An interlayer exciton

The carriers' planes are d = 0.2 apart, so v = 1/√(r² + 0.04). In excitonic units the relative motion in the continuum plane has H = −½∇² + V, with V = −v. Enclose E, the lowest level with angular momentum m = 2.

Bounds are rounded outwards (lower ones down, upper ones up), and coefficients so as to lower each tangent and raise the parabola. Gaps and percentages come from the printed numbers.

On radial functions, with measure r dr, H = −½(d²/dr² + (1/r)d/dr) + 2/r² + V. Near 0, v ≈ 5 − 62.5r², and far out v ≈ 1/r − 0.02/r³. Since V ≥ −1/r, the Coulomb level with no nodes, n = 5/2, gives E ≥ −1²/(2·2.5²) = −2/25. V is convex in 1/r, so it lies above its tangent at r = 6.4, −0.0002 − 0.9986/r. Hence E ≥ −0.0002 − 0.9986²/(2·2.5²) ≥ −0.08. V is concave in r², so it lies below the parabola −0.1665 + 0.0006854r² that touches at r = 9. Its frequency is ω = √0.0013708, so E ≤ −0.1665 + 3ω ≤ −0.0554.

The positive function ψ = r² (r + 0.21)^(0.00399) exp(−0.399r) has
  Hψ/ψ = V − 0.0796005 + 0.95/r + 0.04909201/(r + 0.21) + 0.00198703995/(r + 0.21)².
Interval arithmetic shows that this exceeds −0.0803 everywhere, so by Barta's theorem E does too.
Some values, each from the unrounded v:
r | r·v | V | tangent | parabola | Hψ/ψ
0.2 | 0.707 | −3.54 | −4.99 | −0.166 | 1.27
0.8 | 0.970 | −1.21 | −1.25 | −0.166 | −0.0542
2 | 0.995 | −0.498 | −0.500 | −0.164 | −0.0795
4 | 0.999 | −0.250 | −0.250 | −0.156 | −0.0800
6 | 0.999 | −0.167 | −0.167 | −0.142 | −0.0799
8 | 1.00 | −0.125 | −0.125 | −0.123 | −0.0798
10 | 1.00 | −0.100 | −0.100 | −0.0980 | −0.0798
20 | 1.00 | −0.0500 | −0.0501 | 0.108 | −0.0797
40 | 1.00 | −0.0250 | −0.0252 | 0.930 | −0.0796

Temple's E ≥ ⟨H⟩ − variance/(ρ − ⟨H⟩) needs a floor ρ under all but one level of m = 2. The tangent at r = 12, with n = 7/2, gives −0.00003 − 0.9996²/(2·3.5²) ≥ −0.04082. That is used as ρ. The trial φ = r² (1 + 0.53r)exp(−0.53r) has Hφ = r² (0.8427 − 0.0744385r)exp(−0.53r) + Vφ, so ⟨H⟩ ≈ 0.08427 − 0.16338 = −0.07911, the first term being kinetic, with variance 2.08e-4. Subtracting 2.08e-4/0.0383 gives E ≥ −0.0846.

Lehmann's and Ritz's bounds from r² (1 + αr)exp(−αr), with a geometric sequence of α chosen afresh in each row. The moments (uncertified) are Ritz's, and the variance is that of the mixture with the highest Temple bound. Gaps are relative to the binding at the best upper bound.
functions | first α | ratio | ⟨r⟩ | ⟨v⟩ | variance | lower | upper | gap/binding | seconds, given the α
1 | 0.53 | – | 7.12 | 0.163 | 2.1e-4 | −0.0846 | −0.0791 | 0.069 | 0.004
2 | 0.46 | 2 | 7.62 | 0.158 | 2.3e-5 | −0.08036 | −0.07978 | 0.0073 | 0.005
3 | 0.46 | 2 | 7.62 | 0.158 | 1.0e-5 | −0.08000 | −0.07978 | 0.0028 | 0.007
5 | 0.4 | 1.5 | 7.54 | 0.159 | 4.2e-6 | −0.079853 | −0.079821 | 4.0e-4 | 0.008
8 | 0.3 | 1.5 | 7.52 | 0.159 | 2.5e-7 | −0.07983189 | −0.07983176 | 1.6e-6 | 0.01
12 | 0.3 | 1.3 | 7.52 | 0.159 | 8.6e-9 | −0.0798317917 | −0.0798317820 | 1.2e-7 | 0.01

So −0.0798317917 ≤ E ≤ −0.0798317820. Half of the variance comes from r < 1.7 with one function, and from r < 16 with 12. Relative to the binding energy, the earlier lower bounds fall short of the best upper one by 0.21% (Coulomb), 0.21% (tangent) and 0.59% (Barta).

Varying d:
d | tangent | parabola | lower | upper
0.07 | −0.0801 | −0.0554 | −0.079983 | −0.079979
0.14 | −0.08 | −0.0555 | −0.079919 | −0.079916
0.2 | −0.08 | −0.0554 | −0.079832 | −0.079831
0.28 | −0.0799 | −0.0554 | −0.079675 | −0.079674
0.56 | −0.0795 | −0.0553 | −0.078779 | −0.078777